Raising a lower bound a few operators at a time: one C=C bond and one lone pair of the cation [CH+]=C=S with its C1–C2 bond stretched to 1.40 Å

The cation C₂HS⁺ (SMILES [CH+]=C=S, with its heavy atoms numbered from the left), with its C1–C2 bond stretched from 1.23 to 1.40 Å. We keep 6 electrons in 5 delocalized RHF/cc-pVDZ orbitals, named by their main parts, and freeze the other 22. Filled in the mean field: 1 = σ(C1–C2), 2 = p(S) + π(C1–C2), 3 = p(S) − π(C1–C2). Empty: 4 = π*(C1–C2), 5 = σ*(C1–C2).

Let a_p and b_p remove an up and a down electron from orbital p, and E_pq = a_p†a_q + b_p†b_q. Then H = Σ h_pq E_pq + ½ Σ (pq|rs) (E_pq E_rs − δ_qr E_ps) is defined by these rounded integrals, with h_pq = h_qp and (pq|rs) = (qp|rs) = (rs|pq). Any others are set to zero. That can drop small repulsion integrals. With that and the rounding, this H is only a model of the active space. Energies are in millihartree.
h11 = −3418, h22 = −2421, h33 = −2211, h44 = −2312, h55 = −2270, h15 = 7, h23 = 251, h24 = 189, h34 = 102
(11|11) = 731, (11|22) = 397, (11|33) = 368, (11|44) = 487, (11|55) = 695, (22|22) = 367, (22|33) = 336, (22|44) = 389, (22|55) = 404, (33|33) = 348, (33|44) = 343, (33|55) = 374, (44|44) = 474, (44|55) = 510, (55|55) = 713
(12|12) = 39, (13|13) = 34, (14|14) = 28, (15|15) = 152, (23|23) = 122, (24|24) = 90, (25|25) = 19, (34|34) = 78, (35|35) = 18, (45|45) = 43
(11|23) = −137, (11|24) = −59, (11|34) = −54, (22|15) = −25, (22|23) = −2, (22|24) = −40, (22|34) = 14, (33|15) = 27, (33|23) = −9, (33|24) = 20, (33|34) = −15, (44|15) = −41, (44|23) = −64, (44|24) = −76, (44|34) = −15, (55|23) = −133, (55|24) = −60, (55|34) = −60
(12|13) = −35, (12|14) = −10, (12|25) = −2, (12|35) = −9, (12|45) = 38, (13|25) = −5, (13|35) = 15, (13|45) = −32, (14|25) = 22, (14|35) = −17, (14|45) = −15, (15|23) = −37, (15|24) = 79, (15|34) = −66, (23|24) = 4, (23|34) = 80, (24|34) = −36, (25|35) = −16, (25|45) = −6, (35|45) = −7

E₀ is the lowest energy of this finite-basis H for N↑ = 3 up and N↓ = 3 down electrons. Write u_p = a_p†a_p and d_p = b_p†b_p for the occupations. ⟨H⟩ is linear in the moments, the expectation values of normal-ordered products, which make up the reduced density matrices (RDMs). As H is real, we can take the state to be real, so that a product and its adjoint have the same moment. We also average every state over exchanging up and down, so that ⟨d1⟩ = ⟨u1⟩ and so on. Minimizing ⟨H⟩ over all values of the moments that meet a chosen set of necessary conditions is a semidefinite program, and gives a lower bound (the variational 2-RDM method, or bootstrap).

The N-representability conditions that we impose are:
- Sum rules: ⟨(N↑ − 3)X⟩ = ⟨(N↓ − 3)X⟩ = 0, where X is 1, a_p†a_q or b_p†b_q.
- Box bounds: a product of occupations has a moment between 0 and 1, and any other moment is within ±0.5.
- ⟨A†A⟩ ≥ 0 for each single operator A that is a product of one or two creators or annihilators.
- The square O†O has ⟨O†O⟩ ≥ 0 for every real combination O of the operators in a chosen basis, so that their moment matrix ⟨A†B⟩ is positive semidefinite. It has a block for each way of changing N↑ and N↓, up to exchanging them: a†a (with b†b and 1), a†b, aa, ba, a†a†, a†b†, a and a†. Complete blocks give the P (pair), Q (hole pair) and G (particle–hole) conditions.

This H is small enough to diagonalize, so we do that first. To make a trial state, we take the main kets of the exact lowest state, and optimize and round their amplitudes. This trial state, which we don't normalize, gives an upper bound. In its kets, pq creates the singlet pair a_p†b_q† + a_q†b_p†, and pp creates a_p†b_p†.
ψ = 500|11 22 33⟩ − 54|11 22 44⟩ − 49|11 33 44⟩ − 30|11 23 44⟩ − 29|22 33 55⟩ + 15|11 22 34⟩ − 13|11 24 33⟩ − 11|15 24 33⟩ + 10|12 33 45⟩ + 10|15 22 34⟩ − 9|13 22 45⟩ − 7|22 33 44⟩ − 5|11 22 55⟩ − 5|11 23 55⟩ − 5|11 33 55⟩ + 5|33 44 55⟩ − 4|15 22 44⟩ + 4|22 44 55⟩ + 3|23 44 55⟩ − 2|15 23 44⟩
Its energy is U ≈ −10688.780, and its correlation energy, counted from its first ket, is 49. The orbitals hold 1.98, 1.97, 1.96, 0.07 and 0.02 electrons. By the gap we mean U minus the lower bound, and by a gain or loss a rise or fall of the lower bound. We also solve with complete blocks beforehand, and use that bound and E₀ to judge our progress and decide when to stop.

We start with these operators in the basis:
Complete blocks: aa, ba
The bound is then −11747.

At each step we look for single operators or small groups that would rule out the current minimizer, and shortlist them, mainly by cheap estimates that use ψ. We try each candidate by solving again, and keep the one that raises the bound most per operator. Those that we show or work through are picked afterwards: the winner, and a sample that favours large gains and violations. Choices are made before rounding, and ties or very near ties are broken arbitrarily. Gains, losses and computed bounds follow from the rounded gaps, so a very small gain or loss shows as zero. Moments, matrix entries, weights and other diagnostics are each rounded from unrounded values, so they can disagree in the last digits, or show as zero when small. Numbers are computed in floating point unless they are called proved. Proved bounds are rounded outwards, and the windows between them come from the printed numbers, as do percentages. By the minimizer we mean the optimal moments, taken near their analytic centre if they aren't unique.

The dual solution is a certificate: it writes ⟨H⟩ as the bound plus nonnegative terms, such as weighted squares. A term's slack is its value in ψ, so the slacks add up to the gap and show where the bound, or ψ, falls short. In a tight certificate, an operator's square can therefore have a large weight only if the operator nearly annihilates ψ. A certificate's split into squares isn't unique, so squares that we quote in different places can come from different splits.

Step 1. The gap is 1058. We try 13 candidates, and show 8.
Slack in each block or other part of the certificate, leaving out any that rounds to zero: box bounds 244, single operators 6, aa 142, ba 666.
Terms with most slack, taking at most one from each block: the square of b3a2 + b2a3 + 0.58 b4a3 + 0.58 b3a4 + … with weight 108 has 240; 318(0.5 − ⟨d1a2†a3⟩) has 155.
(a) The minimizer has ⟨d1a2†a3⟩ = 0.5 (0.01 in ψ; coefficient −548 in ⟨H⟩, counting every term with this moment), ⟨u1⟩ = 0.96, ⟨u1d2⟩ = 0.96 and ⟨u1d3⟩ = 0.83. For O = a2†b1 + 0.9 a3†b1,
⟨O†O⟩ = [⟨u1⟩ − ⟨u1d2⟩] + 0.81[⟨u1⟩ − ⟨u1d3⟩] − 1.8⟨d1a2†a3⟩ = 0.00 + 0.11 − 0.90 = −0.79, against 0.003 in ψ.
Adding a2†b1 and a3†b1 gains 139.
(b) The minimizer has ⟨a2†b2†b3a3⟩ = −0.5 (0.01 in ψ; coefficient 244 in ⟨H⟩) and ⟨d2a2†a3⟩ = −0.36 (0.01 in ψ; coefficient −8 in ⟨H⟩). For A = a2†b2†, B = a2†b3† and C = a3†b3†,
⟨A†A⟩ = 1 − 2⟨u2⟩ + ⟨u2d2⟩ = 0
⟨A†B⟩ = −⟨a2†a3⟩ + ⟨d2a2†a3⟩ = −0.49, ⟨B†B⟩ = 1 − ⟨u2⟩ − ⟨u3⟩ + ⟨u2d3⟩ = 0.01
⟨A†C⟩ = ⟨a2†b2†b3a3⟩ = −0.5, ⟨B†C⟩ = −⟨a2†a3⟩ + ⟨d3a2†a3⟩ = −0.03, ⟨C†C⟩ = 1 − 2⟨u3⟩ + ⟨u3d3⟩ = 0
So O = A + 0.7B + 0.7C has ⟨O†O⟩ = −1.4, against 0.02 in ψ.
Adding a2†b2†, a2†b3† and a3†b3† gains 244.
(c) The minimizer has ⟨u2⟩ = 0.97, ⟨u3⟩ = 0.83 and ⟨a2†a3⟩ = 0.13. For O = a1†b2 + a1†b3,
⟨O†O⟩ = [⟨u2⟩ − ⟨u1d2⟩] + [⟨u3⟩ − ⟨u1d3⟩] + 2[⟨a2†a3⟩ − ⟨d1a2†a3⟩] = 0.01 + 0.00 − 0.74 = −0.73, against 0.017 in ψ.
Adding a1†b2 and a1†b3 gains 138.
Gains from other candidates: a2†a3† and a2†a4† → 58; a1†b1† and a2†b2† → 28; a1†b3† and a1†b4† → 68; a2†b1† and a3†b1† → 125; a2†b2†, a2†b3† and a3†b2† → 115.
We keep a2†b2†, a2†b3† and a3†b3†. Since a3†b3† puts an electron into the nearly full p(S) − π(C1–C2), it nearly annihilates ψ, and its square averages to only 0.011 there. The new certificate has a3†b3† in the square of a2†b3† + 0.74 a3†b3† + 0.29 a2†b2†, with weight 280, and its cross terms with a3†b3† supply 119 of the coefficient 244 of ⟨a2†b2†b3a3⟩ in ⟨H⟩.

Step 2. The gap is 814. We try 16 candidates, and show 10.
(a) The minimizer has ⟨u1a3†a4⟩ = 0.5 (0.02 in ψ; coefficient −216 in ⟨H⟩), ⟨u4⟩ = 0.38 (0.03 in ψ), ⟨u1⟩ = 0.99, ⟨u3⟩ = 0.70, ⟨u1u3⟩ = 0.70, ⟨u1u4⟩ = 0.37 and ⟨a3†a4⟩ = 0.07. For O = a1†a3† − a1†a4†,
⟨O†O⟩ = [1 − ⟨u1⟩ − ⟨u3⟩ + ⟨u1u3⟩] + [1 − ⟨u1⟩ − ⟨u4⟩ + ⟨u1u4⟩] − 2[⟨u1a3†a4⟩ − ⟨a3†a4⟩] = 0.01 + 0.00 − 0.86 = −0.85, against 0.006 in ψ.
Adding a1†a3† and a1†a4† gains 79.
(b) The minimizer has ⟨a2†b2†b4a4⟩ = −0.41 (−0.09 in ψ; coefficient 180 in ⟨H⟩), ⟨u2d2⟩ = 0.77 (0.98 in ψ), ⟨u2⟩ = 0.86 and ⟨u4d4⟩ = 0.38. For O = a2†b2† + 0.5 a4†b4†,
⟨O†O⟩ = [1 − 2⟨u2⟩ + ⟨u2d2⟩] + 0.25[1 − 2⟨u4⟩ + ⟨u4d4⟩] + ⟨a2†b2†b4a4⟩ = 0.050 + 0.155 − 0.410 = −0.205, against 0.16 in ψ.
Adding a4†b4† gains 43.
(c) The minimizer has ⟨d2a3†a4⟩ = −0.31 (0.03 in ψ; coefficient 56 in ⟨H⟩), ⟨u2d3⟩ = 0.69 (0.97 in ψ) and ⟨u2d4⟩ = 0.25. For O = a2†b4† + 0.8 a2†b3†,
⟨O†O⟩ = [1 − ⟨u2⟩ − ⟨u4⟩ + ⟨u2d4⟩] + 0.64[1 − ⟨u2⟩ − ⟨u3⟩ + ⟨u2d3⟩] + 1.6[⟨d2a3†a4⟩ − ⟨a3†a4⟩] = 0.01 + 0.08 − 0.61 = −0.52, against 0.008 in ψ.
Adding a2†b4† gains 110.
Gains from other candidates: a1†a3, a1†a4 and b1†b2 → 75; b1†b3 and b1†b4 → 72; a1†b3 and a1†b4 → 79; a1†b1† → 58; a1†b5† → 8; a3†b2† → 78; a4†b2† → 46.
We keep a2†b4†, which puts a pair into p(S) + π(C1–C2) and π*(C1–C2). Since a2†b4† puts an electron into the nearly full p(S) + π(C1–C2), it nearly annihilates ψ, and its square averages to only 0.0030 there. The new certificate has a2†b4† in the square of a3†b3† + 0.94 a2†b4† + 0.76 a2†b3† + 0.49 a2†b2†, with weight 147, and its cross terms with a2†b4† supply 277 of the coefficient 320 of ⟨a2†b4†b3a3⟩ in ⟨H⟩.

Step 3. The gap is 704. We try 15 candidates.
The off-diagonal moments that lower the minimizer's energy most, relative to ψ, are ⟨d1a2†a3⟩ = 0.38 (0.01 in ψ; coefficient −548 in ⟨H⟩), ⟨a2†b3†b2a3⟩ = −0.5 (0.00 in ψ; coefficient 244 in ⟨H⟩), ⟨u1a3†a4⟩ = 0.5 (0.02 in ψ; coefficient −216 in ⟨H⟩) and ⟨a2†b3†b4a3⟩ = −0.31 (0.00 in ψ; coefficient 320 in ⟨H⟩).
As a check, we then solve for each operator not yet in block a†b†, with these gains: a1†b1† → 60; a1†b2† → 0; a1†b3† → 0; a1†b4† → 0; a1†b5† → 12; a2†b1† → 0; a2†b5† → 0; a3†b1† → 0; a3†b2† → 63; a3†b4† → 31; a3†b5† → 0; a4†b1† → 0; a4†b2† → 29; a4†b3† → 22; a4†b4† → 27; a4†b5† → 0; a5†b1† → 11; a5†b2† → 0; a5†b3† → 0; a5†b4† → 0; a5†b5† → 3.
The best of these is also the best of our candidates. We keep a3†b2†, which puts a pair into p(S) + π(C1–C2) and p(S) − π(C1–C2). The new certificate has a3†b2† in the square of a2†b2† + 0.76 a3†b2† + 0.51 a2†b3† + 0.31 a3†b3† + …, with weight 133, and its cross terms with a3†b2† supply 103 of the coefficient 244 of ⟨a2†b3†b2a3⟩ in ⟨H⟩.

Step 4. The gap is 641. We try 15 candidates, and show 8.
Slack by part: box bounds 54, single operators 4, aa 111, ba 471, a†b† 1.
Terms with most slack: the square of b3a2 + b2a3 − 0.83 b1a1 + 0.73 b4a3 + … with weight 62 has 166; the square of a5a4 − 0.66 a5a3 + 0.52 a3a1 + 0.43 a5a2 + … with weight 214 has 63; 101(0.5 − ⟨u1a3†a4⟩) has 48.
(a) The minimizer has ⟨a1†b1†b3a2⟩ = 0.47 (0.00 in ψ; coefficient −140 in ⟨H⟩), ⟨u3⟩ = 0.67 (0.98 in ψ), ⟨u1⟩ = 1.00, ⟨u1d2⟩ = 0.84 and ⟨u1d3⟩ = 0.67. For O = a1†b3 + 0.8 a2†b1,
⟨O†O⟩ = [⟨u3⟩ − ⟨u1d3⟩] + 0.64[⟨u1⟩ − ⟨u1d2⟩] − 1.6⟨a1†b1†b3a2⟩ = 0.00 + 0.10 − 0.75 = −0.65, against 0.018 in ψ.
Adding a1†b3 and a2†b1 gains 23.
(b) The minimizer has ⟨u4⟩ = 0.41 (0.03 in ψ), ⟨a2†b3†b4a3⟩ = −0.27 (0.00 in ψ; coefficient 320 in ⟨H⟩), ⟨u2d3⟩ = 0.59 (0.97 in ψ), ⟨u2⟩ = 0.84, ⟨u2d4⟩ = 0.28, ⟨u3d4⟩ = 0.31, ⟨a2†b3†b2a4⟩ = 0.01 and ⟨a2†b4†b3a4⟩ = 0.20. For O = a3†b2† + a4†b3† − 0.9 a2†b4†,
⟨O†O⟩ = [1 − ⟨u2⟩ − ⟨u3⟩ + ⟨u2d3⟩] + [1 − ⟨u3⟩ − ⟨u4⟩ + ⟨u3d4⟩] + 0.81[1 − ⟨u2⟩ − ⟨u4⟩ + ⟨u2d4⟩] + 2⟨a2†b3†b4a3⟩ − 1.8⟨a2†b3†b2a4⟩ − 1.8⟨a2†b4†b3a4⟩ = 0.08 + 0.23 + 0.02 − 0.54 − 0.02 − 0.36 = −0.59, against 0.006 in ψ.
Adding a4†b3† gains 60.
(c) The minimizer has ⟨a1†b1†b2a2⟩ = −0.5 (0.00 in ψ; coefficient 78 in ⟨H⟩). For A = a1†b1† and B = a2†b2†,
⟨A†A⟩ = 1 − 2⟨u1⟩ + ⟨u1d1⟩ = 0
⟨A†B⟩ = ⟨a1†b1†b2a2⟩ = −0.5, ⟨B†B⟩ = 1 − 2⟨u2⟩ + ⟨u2d2⟩ = 0.09
So O = A + 0.9B has ⟨O†O⟩ = −0.83, against 0.015 in ψ.
Adding a1†b1† gains 72.
Gains from other candidates: a1†a3 and a1†a4 → 67; a1†a3, a1†a4 and b1†b2 → 69; b1†b3 and b1†b4 → 67; a1†a3† and a1†a4† → 73; a5†b1† → 16.
We keep a1†b1†, which puts a pair into σ(C1–C2).

Step 5. The gap is 569. We try 14 candidates, and show 10.
(a) The minimizer has ⟨u4⟩ = 0.43 (0.03 in ψ), ⟨a2†b4†b3a4⟩ = 0.30 (0.00 in ψ; coefficient −144 in ⟨H⟩), ⟨u2d3⟩ = 0.55 (0.97 in ψ), ⟨u2⟩ = 0.88, ⟨u3⟩ = 0.62, ⟨u2d4⟩ = 0.41, ⟨u3d4⟩ = 0.37, ⟨a2†b3†b2a4⟩ = 0.05 and ⟨a2†b3†b4a3⟩ = −0.21. For O = a2†b4† − 0.9 a3†b2† − 0.9 a4†b3†,
⟨O†O⟩ = [1 − ⟨u2⟩ − ⟨u4⟩ + ⟨u2d4⟩] + 0.81[1 − ⟨u2⟩ − ⟨u3⟩ + ⟨u2d3⟩] + 0.81[1 − ⟨u3⟩ − ⟨u4⟩ + ⟨u3d4⟩] − 1.8⟨a2†b3†b2a4⟩ − 1.8⟨a2†b4†b3a4⟩ + 1.62⟨a2†b3†b4a3⟩ = 0.10 + 0.04 + 0.26 − 0.09 − 0.54 − 0.34 = −0.57, against 0.006 in ψ.
Adding a4†b3† gains 82.
(b) The minimizer has ⟨u1a3†a4⟩ = 0.5 (0.02 in ψ; coefficient −216 in ⟨H⟩), ⟨u1u3⟩ = 0.62 (0.97 in ψ), ⟨u1⟩ = 0.99, ⟨u1u4⟩ = 0.42 and ⟨a3†a4⟩ = 0.03. For O = a1†a3† − a1†a4†,
⟨O†O⟩ = [1 − ⟨u1⟩ − ⟨u3⟩ + ⟨u1u3⟩] + [1 − ⟨u1⟩ − ⟨u4⟩ + ⟨u1u4⟩] − 2[⟨u1a3†a4⟩ − ⟨a3†a4⟩] = 0.01 + 0.00 − 0.94 = −0.93, against 0.006 in ψ.
Adding a1†a3† and a1†a4† gains 74.
Gains from other candidates: b1†b3 and b1†b4 → 68; a1†b2 and a1†b3 → 26; a1†b2, a1†b3 and a1†b4 → 72; a2†a3† and a2†a4† → 71; a1†b5† → 17; a3†b4† → 70; a4†b4† → 5; a5†b5† → 8.
We keep a4†b3†, which puts a pair into p(S) − π(C1–C2) and π*(C1–C2). The new certificate has a4†b3† in the square of a4†b3† − 0.9 a2†b4† + 0.56 a3†b2† + 0.4 a2†b3† + …, with weight 167, and its cross terms with a4†b3† supply 187 of the coefficient 320 of ⟨a2†b3†b4a3⟩ in ⟨H⟩.

Step 6. The gap is 487. We try 14 candidates, and show 9.
(a) The minimizer has ⟨u4⟩ = 0.38 (0.03 in ψ), ⟨a2†b4†b2a4⟩ = −0.29 (0.00 in ψ; coefficient 180 in ⟨H⟩), ⟨u2⟩ = 0.83 and ⟨u2d4⟩ = 0.33. For O = a2†b4† + a4†b2†,
⟨O†O⟩ = 2[1 − ⟨u2⟩ − ⟨u4⟩ + ⟨u2d4⟩] + 2⟨a2†b4†b2a4⟩ = 0.24 − 0.58 = −0.34, against 0.011 in ψ.
Adding a4†b2† gains 48.
(b) The minimizer has ⟨u1a3†a4⟩ = 0.5 (0.02 in ψ; coefficient −216 in ⟨H⟩), ⟨u1u3⟩ = 0.68 (0.97 in ψ), ⟨u1⟩ = 1.00, ⟨u3⟩ = 0.68, ⟨u1u4⟩ = 0.38 and ⟨a3†a4⟩ = 0.05. For O = a1†a3† − a1†a4†,
⟨O†O⟩ = [1 − ⟨u1⟩ − ⟨u3⟩ + ⟨u1u3⟩] + [1 − ⟨u1⟩ − ⟨u4⟩ + ⟨u1u4⟩] − 2[⟨u1a3†a4⟩ − ⟨a3†a4⟩] = 0.00 + 0.00 − 0.90 = −0.90, against 0.006 in ψ.
Adding a1†a3† and a1†a4† gains 77.
Gains from other candidates: a1†a2 and b1†b2 → 2; b1†b3 and b1†b4 → 75; a2†a3† and a2†a4† → 70; a1†b2† and a2†b1† → 2; a1†b5† → 24; a3†b4† → 35; a5†b1† → 22.
We keep a4†b2†, which puts a pair into p(S) + π(C1–C2) and π*(C1–C2).

In tables, O combines the new operators, and perhaps some already in the basis, so that its square has a negative average at the minimizer.

Step 7. The gap is 439. We try 13 candidates, and show 6.
Terms with most slack: the square of b2a1 + b1a2 − 0.89 b3a1 − 0.89 b1a3 + … with weight 47 has 146; the square of a5a4 + 0.63 a3a1 − 0.63 a4a1 − 0.61 a5a3 + … with weight 175 has 74.
Off the diagonal, the energy is lowered most by ⟨a2†a3⟩ = −0.12 (0.02 in ψ; coefficient 1004 in ⟨H⟩), ⟨u1a3†a4⟩ = 0.50 (0.02 in ψ; coefficient −216 in ⟨H⟩) and ⟨a2†a4⟩ = −0.14 (−0.02 in ψ; coefficient 756 in ⟨H⟩).
add | O | ⟨O†O⟩ | in ψ | gain
u1, u2, a3†a4 | a3†a4 − 0.8 u1 + 0.8 u2 | −0.93 | 0.032 | 55
a1†a3†, a1†a4† | a1†a3† − a1†a4† | −0.84 | 0.006 | 76
a2†a3†, a2†a4† | a2†a3† + a2†a4† | −0.66 | 0.001 | 61
a1†b2†, a2†b1† | a1†b2† + a2†b1† | −1.0 | 0.01 | 3
a4†b4† | a2†b2† − a2†b4† − a4†b2† + 0.9 a4†b4† | −0.77 | 0.55 | 26
a5†b5† | a1†b1† + 0.3 a5†b5† | −0.092 | 0.058 | 21
We keep a1†a3† and a1†a4†. The new certificate has a1†a4† in the square of a1†a4† − 0.37 a1†a3†, with weight 286, and its cross terms with a1†a4† supply −210 of the coefficient −216 of ⟨u1a3†a4⟩ in ⟨H⟩.

Step 8. The gap is 363. We try 15 candidates, and show 10.
(a) The minimizer has ⟨u3d3⟩ = 0.66 (0.98 in ψ), ⟨u2d2⟩ = 0.76 (0.98 in ψ), ⟨a2†b2†b4a4⟩ = −0.26 (−0.09 in ψ; coefficient 180 in ⟨H⟩), ⟨u2⟩ = 0.81, ⟨u3⟩ = 0.813, ⟨u4⟩ = 0.25, ⟨u4d4⟩ = 0.16, ⟨a2†b2†b3a3⟩ = −0.066 and ⟨a3†b3†b4a4⟩ = −0.15. For O = a3†b3† + 0.8 a2†b2† + 0.5 a4†b4†,
⟨O†O⟩ = [1 − 2⟨u3⟩ + ⟨u3d3⟩] + 0.64[1 − 2⟨u2⟩ + ⟨u2d2⟩] + 0.25[1 − 2⟨u4⟩ + ⟨u4d4⟩] + 1.6⟨a2†b2†b3a3⟩ + ⟨a3†b3†b4a4⟩ + 0.8⟨a2†b2†b4a4⟩ = 0.034 + 0.090 + 0.165 − 0.106 − 0.150 − 0.208 = −0.175, against 0.095 in ψ.
Adding a4†b4† gains 19.
(b) The minimizer has ⟨a1†b2†b1a3⟩ = 0.30 (0.00 in ψ; coefficient −140 in ⟨H⟩) and ⟨a1†b2†b1a2⟩ = −0.5 (0.00 in ψ; coefficient 78 in ⟨H⟩). For A = a1†b2†, B = a1†b3†, C = a2†b1† and D = a3†b1†,
⟨A†A⟩ = 1 − ⟨u1⟩ − ⟨u2⟩ + ⟨u1d2⟩ = 0
⟨A†B⟩ = −⟨a2†a3⟩ + ⟨d1a2†a3⟩ = 0.12, ⟨B†B⟩ = 1 − ⟨u1⟩ − ⟨u3⟩ + ⟨u1d3⟩ = 0.00
⟨A†C⟩ = ⟨a1†b2†b1a2⟩ = −0.5, ⟨B†C⟩ = ⟨a1†b2†b1a3⟩ = 0.30, ⟨C†C⟩ = 1 − ⟨u1⟩ − ⟨u2⟩ + ⟨u1d2⟩ = 0
⟨A†D⟩ = ⟨a1†b2†b1a3⟩ = 0.30, ⟨B†D⟩ = ⟨a1†b3†b1a3⟩ = −0.49, ⟨C†D⟩ = −⟨a2†a3⟩ + ⟨d1a2†a3⟩ = 0.12, ⟨D†D⟩ = 1 − ⟨u1⟩ − ⟨u3⟩ + ⟨u1d3⟩ = 0.00
So O = A − B + C − D has ⟨O†O⟩ = −3.7, against 0.03 in ψ.
Adding a1†b2†, a1†b3†, a2†b1† and a3†b1† gains 96.
Gains from other candidates: a1†a2, a1†a3, b1†b2 and b1†b3 → 71; a1†b1, a2†b2 and a3†b2 → 37; a1†a2† → 13; a4†a5† → 3; a1†b2†, a1†b3† and a2†b1† → 69; a1†b2† and a2†b1† → 6; a1†b2†, a2†b1† and a3†b1† → 69; a5†b5† → 19.
We keep a1†b2†, a1†b3†, a2†b1† and a3†b1†.

Step 9. The gap is 266.8. We try 23 candidates, and show 9.
Slack by part: single operators 3, aa 80, ba 176, a†a† 2, a†b† 6.
Off the diagonal, the energy is lowered most by ⟨a2†a4⟩ = −0.14 (−0.02 in ψ; coefficient 756 in ⟨H⟩), ⟨a1†b1†b5a5⟩ = −0.27 (−0.06 in ψ; coefficient 304 in ⟨H⟩) and ⟨u1a2†a3⟩ = 0.16 (0.01 in ψ; coefficient −408 in ⟨H⟩).
add | O | ⟨O†O⟩ | in ψ | gain
a1†a5, a2†a3, b1†b5 | a1†a5 − a2†a3 + 0.9 b1†b5 | −0.80 | 0.030 | 18.3
a1†b3, a2†b5, a3†b1 | a2†b5 + 0.9 a1†b3 + 0.5 a3†b1 | −0.52 | 0.008 | 11.4
a1†a2†, a3†a5†, a4†a5† | a1†a3† − 0.9 a1†a2† − 0.8 a3†a5† + 0.3 a4†a5† | −0.63 | 0.084 | 50.1
a1†b4† | a1†b4† + a3†b1† | −0.57 | 0.006 | 14.5
a1†b5† | a1†b5† − 0.8 a2†b3† | −0.29 | 0.007 | 13.6
a3†b5† | a2†b1† − 0.8 a3†b5† | −0.25 | 0.010 | 24.7
a4†b1† | a1†b3† + a4†b1† | −0.57 | 0.006 | 14.5
a5†b3† | a1†b2† − 0.8 a5†b3† | −0.25 | 0.010 | 24.7
a5†b5† | a1†b1† + 0.3 a5†b5† | −0.087 | 0.058 | 16.1
We keep a3†b5†, which puts a pair into p(S) − π(C1–C2) and σ*(C1–C2). The new certificate has a3†b5† in the square of a2†b1† − 0.84 a3†b1† − 0.53 a3†b5† − 0.33 a1†b3† + …, with weight 111, and its cross terms with a3†b5† supply −117 of the coefficient −148 of ⟨a1†b2†b3a5⟩ in ⟨H⟩.

Step 10. The gap is 242.1. We try 23 candidates.
Terms with most slack: the square of a5a4 − 0.63 a5a3 − 0.31 a2a1 + 0.3 a3a1 + … with weight 333 has 53; the square of b5a5 + 0.72 b4a4 + 0.32 b1a1 + 0.26 b2a2 + … with weight 279 has 34.
As a check, we then solve for each operator not yet in block a†a†, with these gains: a1†a2† → 14.6; a1†a5† → 0.0; a2†a3† → 0.0; a2†a4† → 0.0; a2†a5† → 18.8; a3†a4† → 0.0; a3†a5† → 8.7; a4†a5† → 0.7.
And for each not yet in block a†b†: a1†b4† → 6.4; a1†b5† → 16.8; a2†b5† → 5.2; a3†b4† → 0.7; a4†b1† → 6.7; a4†b4† → 26.6; a4†b5† → 21.8; a5†b1† → 16.7; a5†b2† → 4.0; a5†b3† → 0.0; a5†b4† → 12.5; a5†b5† → 14.5.
The best of these is also the best of our candidates. We keep a4†b4†, which puts a pair into π*(C1–C2).

Steps 11 to 17, showing only what we keep:
step | gap | add | O | ⟨O†O⟩ | in ψ | gain
11 | 215.5 | a4†b5† | a2†b1† − 0.9 a3†b1† + 0.4 a4†b5† | −0.16 | 0.10 | 18.1
12 | 197.4 | a2†b5† | a3†b1† − 0.9 a2†b5† | −0.28 | 0.010 | 22.2
13 | 175.2 | a5†b5† | a1†b1† + 0.3 a5†b5† | −0.080 | 0.058 | 23.9
14 | 151.3 | a1†a2† | a1†a2† + a1†a4† | −0.32 | 0.007 | 21.9
15 | 129.4 | a4†a5† | a1†a2† − 0.9 a1†a3† − 0.3 a4†a5† | −0.10 | 0.065 | 14.9
16 | 114.5 | a2†a5† | a1†a3† + a2†a5† | −0.17 | 0.013 | 15.0
17 | 99.5 | a3†a5† | a1†a2† + a3†a5† | −0.23 | 0.016 | 8.0

Step 18. The gap is 91.5. We try 14 candidates, and show 5.
Terms with most slack: the square of a1†a2† − 0.96 a1†a3† + 0.41 a1†a4† − 0.26 a4†a5† + … with weight 253 has 13; the square of a2†b1† − 0.83 a3†b1† + 0.26 a4†b5† − 0.17 a3†b5† + … with weight 359 has 13.
Off the diagonal, the energy is lowered most by ⟨a1†b1†b5a5⟩ = −0.18 (−0.06 in ψ; coefficient 304 in ⟨H⟩), ⟨a1†b2†b4a5⟩ = −0.14 (−0.04 in ψ; coefficient 316 in ⟨H⟩) and ⟨a1†a2†a5a4⟩ = 0.14 (0.02 in ψ; coefficient −228 in ⟨H⟩).
Gains from some candidates: a1†a5, a2†a4 and b5†b1 → 3.7; a1†b1 and a2†b4 → 1.5; a1†b4† → 2.3; a4†b1† → 2.8; a5†b2† → 0.3.
A larger group can help where its members can't. So when progress is slow, we may also add many of a block's operators at once, and repeatedly drop those that the certificate needs least. Of the groups along the way that are small enough for one step (never over 14) and keep over 15% of the gain that the pruning starts with, we take the one that gains most per operator. Blocks that are hardly violated or lack fewer than four operators are left out. A dash means that the operators added gain too little to be worth pruning, or that pruning left no such group.
block | lowest eigenvalue if complete | missing operators | gain from all | group left by pruning | its gain | per operator
a†a | −0.25 | 51 | 87.0 | a4†a2, a4†a3, a5†a1, b1†b5, b4†b2, b4†b3 | 37.0 | 6.2
a†b | −0.11 | 25 | 8.0 | a1†b1, a1†b2, a1†b3, a1†b4, a2†b1, a2†b5, a3†b3, a3†b4, a3†b5, a4†b1, a4†b4, a4†b5, a5†b4, a5†b5 | 3.7 | 0.26
a†a† | −0.047 | 4 | 1.6 | – | – | –
a†b† | −0.13 | 8 | 7.7 | a4†b1†, a5†b1† | 5.0 | 2.5
We keep a4†a2, a4†a3, a5†a1, b1†b5, b4†b2 and b4†b3.

Steps 19 to 26, showing only what we keep:
step | gap | add | O | ⟨O†O⟩ | in ψ | gain
19 | 54.5 | a1†a5, b2†b4, b3†b4 | b2†b4 + 0.9 a1†a5 − 0.8 b3†b4 + 0.3 a4†a2 − 0.3 a4†a3 | −0.14 | 0.054 | 23.0
20 | 31.5 | a1†b5† | a1†b5† + 0.9 a3†b3† | −0.11 | 0.014 | 5.7
21 | 25.81 | b2†b3 | b2†b4 + 0.7 a1†a5 − 0.7 b2†b3 + 0.2 a4†a2 − 0.1 a4†a3 | −0.0086 | 0.021 | 3.26
22 | 22.55 | b5†b1 | a1†a5 − 0.6 b3†b4 − 0.3 b2†b3 + 0.1 a4†a2 − 0.1 a4†a3 + 0.1 b5†b1 | −0.0063 | 0.0072 | 3.22
23 | 19.33 | a1†b4† | a1†b4† − a2†b1† | −0.28 | 0.007 | 3.24
24 | 16.09 | a5†b4† | a1†b2† + a2†b1† − 0.8 a3†b1† + 0.2 a4†b5† + 0.2 a5†b4† | −0.019 | 0.026 | 2.77
25 | 13.32 | a4†b1† | a1†b4† + a4†b1† | −0.063 | 0.0064 | 1.80
26 | 11.52 | a3†b4† | a3†b4† + a4†b3† + 0.1 a4†b4† | −0.012 | 0.0084 | 0.60

With 39 operators added, the bound is −10699.70 and the gap is 10.92. We stop here to keep the program small.

Gains from completing one block: a†a → 6.77; a†b → 2.36; a†a† → 0.92; a†b† → 0.35.
Completing every block, which gives all of P, Q and G, would leave a gap of 1.790. Adding the T1 and T2 conditions as well, ⟨O†O + OO†⟩ ≥ 0 for every cubic O, would leave 0.176.

To see which of the first 18 choices still matter, we take each out of the final basis in turn:
operators | gain when added | loss if removed now
a2†b2†, a2†b3†, a3†b3† | 244 | 346
a2†b4† | 110 | 1.44
a3†b2† | 63 | 121.3
a1†b1† | 72 | 127.4
a4†b3† | 82 | 0.61
a4†b2† | 48 | 1.42
a1†a3†, a1†a4† | 76 | 4.76
a1†b2†, a1†b3†, a2†b1†, a3†b1† | 96 | 150.6
a3†b5† | 24.7 | 11.67
a4†b4† | 26.6 | 6.44
a4†b5† | 18.1 | 1.61
a2†b5† | 22.2 | 1.94
a5†b5† | 23.9 | 2.77
a1†a2† | 21.9 | 10.06
a4†a5† | 14.9 | 0.20
a2†a5† | 15.0 | 0.54
a3†a5† | 8.0 | 9.37
a4†a2, a4†a3, a5†a1, b1†b5, b4†b2, b4†b3 | 37.0 | 61.6

The sum-of-squares certificate for the conditions that we chose, rounded to rational numbers and verified in exact arithmetic, proves E₀ ≥ −10699.70. These are some of its main squares:
weight | operator | slack
545 | b1†b5 + 0.67 a1†a5 + 0.37 b2†b4 − 0.24 b3†b4 + … | 1.0
301 | a1†b1† + 0.13 a2†b2† − 0.12 a2†b3† + 0.11 a3†b3† + … | 0.3
286 | a2†b2† + 0.4 a3†b3† + 0.33 a2†b3† + 0.32 a3†b2† + … | 0.2
262 | a1†a5 + 0.31 b2†b4 − 0.21 b3†b4 − 0.15 b2†b3 + … | 0.3
174 | a3†b3† + 0.17 a4†b3† + 0.14 a4†b2† + 0.12 a4†b4† + … | 0.1
163 | b4a4 − 0.2 b1a5 + 0.16 b4a3 + 0.16 b3a4 + … | 0.2
The operator a4†b3† + 1.1 a4†b2† puts an electron into the combination of orbitals φ3 + 1.1φ2 (where φ_p is orbital p), which already holds 1.00 down electrons. So its square averages to only 0.000085 in ψ, against 0.0028 for a4†b3† alone.

With the trial state, we have proved −10699.70 ≤ E₀ ≤ −10688.78, a window of 10.92, or 22% of ψ's correlation energy. Our earlier diagonalization gave E₀ ≈ −10688.94, so the lower bound is off by 10.76 and the upper by 0.16.